Two-sided bounds on the ionization energies of GaBr

GaBr has a bond of 2.40 Å, with z pointing from Ga to Br. Ĥ is the Coulomb Hamiltonian of 10 electrons (56 more are frozen) in 8 orbitals: 13σ² 14σ² 7π⁴ 15σ² of Hartree–Fock (RHF) in cc-pVTZ, and the span of their 3 most occupied MP2 natural virtuals. Its rounded integrals define a finite-basis problem, not the continuum one. Energies are in eV, with totals counted from E(RHF) = −4495.826 Eh. The Fock levels are 13σ −26.39 (92% on Br), 14σ −14.04 (52% on Ga), 7π −11.00 (96% on Br), 15σ −9.37 (66% on Ga), 8π 7.09 and 16σ 9.61. Percentages are uncertified weights of orbitals on atoms and, below, of vectors in excitations i → a of the RHF determinant (only the largest are listed).

ψ is the lowest of 328 ¹A₁ states (in C₂v). Bound the vertical ionization energies I₁ ≤ I₂ ≤ …, counted within each symmetry, to ²A₁ and ²B₂ states of GaBr⁺ in the same orbitals, with trial spaces of up to n + 1 holes and n particles (1h, 2h1p, …) and sharp floors under higher levels. Bounds are rounded outwards. Widths are taken from the printed bounds; other table entries, intermediate steps and diagnostics use unrounded values.

As exceptions, the intervals for I + ε and comparisons between bounds come from the printed numbers. In the tables, the Ritz value θ₁ is an upper bound, and so is rounded up.

A converged Temple bound fixes ψ's energy at −1.0599. Counted from there, Ritz values θ_j are upper bounds on I_j. Let W be the Gram matrix of their residuals, with W₁₁ = σ₁². Let β_m be level m + 1, rounded down after an untimed diagonalization and proved by a Cholesky factorization, so that I_(m+1) ≥ β_m. If θ_m < β_m, the eigenvalues of the m×m matrix θ_j δ_jk − W_jk/√((β_m − θ_j)(β_m − θ_k)) are lower bounds on I₁ to I_m (Lehmann; Temple for m = 1).

²A₁ has 616 states, beginning with 95% 15σ hole, 89% 14σ hole, 90% 7π 15σ → 8π and 89% 7π 15σ → 8π, and β₁ = 13.41, β₂ = 18.60 and β₃ = 18.63. The bare 15σ hole has θ = 9.371 + 1.060, and 28% of its variance is from 2h1p terms; its largest part is 22% 14σ 7π 15σ → 8π 16σ. At 2h1p, θ₁ = 9.922, θ₂ = 14.077, W₁₁ = 29.56, W₂₂ = 22.75 and |W₁₂| = 8.154. Temple gives I₁ ≥ 9.922 − 29.56/(13.41 − 9.922) ≈ 1.44. For m = 2 the diagonal is 9.922 − 29.56/8.678 = 6.52 and 14.077 − 22.75/4.523 = 9.05, and the coupling 8.154/√(8.678×4.523) = 1.30, so I₁ ≥ 5.96 and I₂ ≥ 9.59.
space | size | ms | θ₁ | σ₁ | I₁ ≥ (m = 1) | I₁ ≥ (m = 2) | I₁ ≥ (m = 3) | I₂ without β₁
1h | 3 | 2 | 10.44 | 6.55 | −3.95 | 3.00 | – | [5.20, 15.10]
2h1p | 26 | 2 | 9.93 | 5.44 | 1.44 | 5.96 | – | [9.59, 14.08]
3h2p | 129 | 3 | 9.12 | 1.61 | 8.50 | 8.83 | – | [12.80, 13.49]
4h3p | 334 | 11 | 9.09 | 1.13 | 8.79 | 8.95 | −33.63 | [13.25, 13.43]
5h4p | 528 | 26 | 9.0671 | 0.183 | 9.0592 | 9.0634 | 9.0635 | [13.4061, 13.4122]
6h5p | 602 | 38 | 9.0668 | 0.0834 | 9.0651 | 9.0659 | 9.0659 | [13.4108, 13.4119]
At 5h4p, m = 3 is 2.2 times as tight as Temple. At 4h3p, m = 3 is 140 times looser than Temple.

²B₂ has 588 states, beginning with 94% 7π hole, 85% 15σ² → 8π, 89% 7π 15σ → 16σ and 69% 7π 15σ → 16σ, and β₁ = 18.79, β₂ = 20.49 and β₃ = 21.72. The bare 7π hole has θ = 10.997 + 1.060, and 33% of its variance is from 2h1p terms; its largest part is 16% 14σ 7π² → 8π 16σ. At 2h1p, Temple gives I₁ ≥ 11.290 − 4.783²/(18.79 − 11.290) ≈ 8.2.
space | size | ms | θ₁ | σ₁ | I₁ ≥ (m = 1) | I₁ ≥ (m = 2) | I₁ ≥ (m = 3)
1h | 1 | 1 | 12.06 | 6.60 | 5.59 | – | –
2h1p | 20 | 2 | 11.30 | 4.78 | 8.24 | −11.83 | −31.85
3h2p | 117 | 3 | 10.69 | 1.95 | 10.21 | 8.18 | 4.85
4h3p | 320 | 10 | 10.624 | 0.639 | 10.573 | 10.581 | 10.586
5h4p | 506 | 23 | 10.6171 | 0.194 | 10.6123 | 10.6131 | 10.6136
6h5p | 578 | 29 | 10.6166 | 0.0316 | 10.6164 | 10.6164 | 10.6164
At 5h4p, m = 3 is 1.4 times as tight as Temple. At 2h1p, m = 3 is 14 times looser than Temple.

The best bounds, including those from β, compare with Koopmans' theorem (ε is the Fock level, as rounded) as follows, for the distinct tabulated levels enclosed to within 2 eV:
state | largest part | I | width/I | Koopmans' −ε | I + ε
1 ²A₁ | 95% 15σ hole | [9.0659, 9.0668] | 0.0099% | 9.37 | [−0.3041, −0.3032]
1 ²B₂ | 94% 7π hole | [10.6164, 10.6166] | 0.0019% | 11.00 | [−0.3836, −0.3834]
2 ²A₁ | 89% 14σ hole | [13.4108, 13.4119] | 0.0082% | 14.04 | [−0.6292, −0.6281]